Three to six bosons of nucleon mass with a Yukawa force: energy bounds

N bosons of nucleon mass move in the three-dimensional continuum at zero total momentum, with H = Σpᵢ²/2m + Σv(rᵢⱼ) and
v(r) = −46.3 exp(−0.7r)/r.
Energies are in MeV and lengths in fm, with ħ²/m = 41.47. N = 3 and 4 model the triton and ⁴He, whose spin and isospin allow a symmetric function of space; N = 5 and 6 are not nuclei. Bound the ground-state energy E for N = 3 to 6, and decide which clusters are stable.

Bounds and ranges are rounded outwards (lower ends down, upper ends up), with pair levels rounded down, and ⟨h⟩ and its terms up. Percentages come from the printed numbers, and those after ≤ are rounded up.

Pair bounds. E is at least the number of pairs times the lowest level of h = −a∇² + v. Dropping each pair's overall motion gives a = 41.47/(N − 1); the Hall–Post identity Σ(pᵢ − pⱼ)² = NΣpᵢ² − (Σpᵢ)² drops nothing and gives a = 82.94/N. From above, exp(−Σrᵢⱼ²/2Ns) gives each pair ⟨h⟩ = 3a/4s + ⟨v⟩. Percentages are gaps to the best upper bound, relative to its size.

N = 3. With a = 20.735, E ≥ 3 × (−4.971) = −14.913 (597%); with a ≈ 27.65, E ≥ 3 × (−1.420) = −4.260 (99%, 0.02 s). No s was found that makes ⟨h⟩ negative.

N = 4. With a ≈ 13.82, E ≥ 6 × (−14.64) = −87.84 (341%); with a = 20.735, E ≥ 6 × (−4.98) = −29.88 (50%, 0.01 s). At s = 1.32, E ≤ 6 × (11.79 − 13.28) = −8.94; a function of Σrᵢⱼ² reaches −15.48.

N = 5. With a ≈ 10.37, E ≥ 10 × (−25.76) = −257.60 (270%); with a = 16.588, E ≥ 10 × (−9.53) = −95.30 (37%, 0.02 s). At s = 0.656, E ≤ 10 × (18.97 − 23.88) = −49.10; a function of Σrᵢⱼ² reaches −60.03.

N = 6. With a = 8.294, E ≥ 15 × (−37.6) = −564.0 (237%); with a ≈ 13.82, E ≥ 15 × (−14.7) = −220.5 (32%, <0.01 s). At s = 0.405, E ≤ 15 × (25.60 − 34.57) = −134.55; a function of Σrᵢⱼ² reaches −150.57.

Upper bounds from sums of K Gaussians exp(−Σcᵢⱼrᵢⱼ²), symmetrized as needed:
system | K | E ≤ | gap to the best lower bound | time
N = 3 | 4 | −1.960 | 107% | 0.1 s
N = 3 | 12 | −2.136 | 99% | 0.3 s
N = 3 | 32 | −2.140 | 99% | 2.9 s
N = 4 | 1 | −9.04 | 105% | 0.01 s
N = 4 | 4 | −19.66 | 51% | 0.3 s
N = 4 | 10 | −19.92 | 50% | 1.3 s
N = 4 | 24 | −19.94 | 50% | 9.8 s
N = 5 | 1 | −49.23 | 66% | 0.04 s
N = 5 | 2 | −67.93 | 39% | 0.6 s
N = 5 | 6 | −69.50 | 37% | 4.9 s
N = 5 | 14 | −69.63 | 37% | 34 s
N = 6 | 1 | −134.5 | 51% | 0.2 s
N = 6 | 2 | −165.4 | 33% | 8.9 s
N = 6 | 4 | −167.2 | 32% | 28 s
N = 6 | 7 | −167.5 | 32% | 97 s
Bases with ⟨H⟩ ≥ 0 are left out. Temple's inequality is not used, as it needs ⟨H²⟩, which for this potential and these states was not available in closed form.

Uncertified moments, in h's lowest level / in the last trial state:
N | ⟨T⟩ | rms r | R: probability of r < R
3 | 24.96 / 20.40 | 4.012 / 4.058 | 0.96: 0.099 / 0.070; 2.7: 0.508 / 0.459; 7.8: 0.949 / 0.953
4 | 99.83 / 86.84 | 2.160 / 2.056 | 0.6: 0.100 / 0.069; 1.5: 0.482 / 0.445; 4.1: 0.951 / 0.971
5 | 243.9 / 214.7 | 1.528 / 1.445 | 0.45: 0.102 / 0.068; 1.1: 0.486 / 0.450; 2.8: 0.946 / 0.972
6 | 477.2 / 421.2 | 1.196 / 1.130 | 0.36: 0.101 / 0.065; 0.89: 0.498 / 0.462; 2.2: 0.949 / 0.975
Dividing ⟨h⟩'s excess by h's even-parity gap bounds the chance that a pair is outside that level: (−0.7133 + 1.420)/1.420 ≤ 50% for N = 3, (−3.323 + 4.98)/4.98 ≤ 34% for N = 4, (−6.963 + 9.53)/9.53 ≤ 27% for N = 5 and (−11.16 + 14.7)/14.7 ≤ 25% for N = 6.

Results. Two particles do not bind. For N = 3, −4.260 ≤ E ≤ −2.140: bound although no part of it is. For N = 4, −29.88 ≤ E ≤ −19.94: it is 15 to 28 MeV below its lowest break-up threshold. For N = 5, −95.30 ≤ E ≤ −69.63: it is 39 to 76 MeV below its lowest break-up threshold. For N = 6, −220.5 ≤ E ≤ −167.5: it is 72 to 151 MeV below its lowest break-up threshold.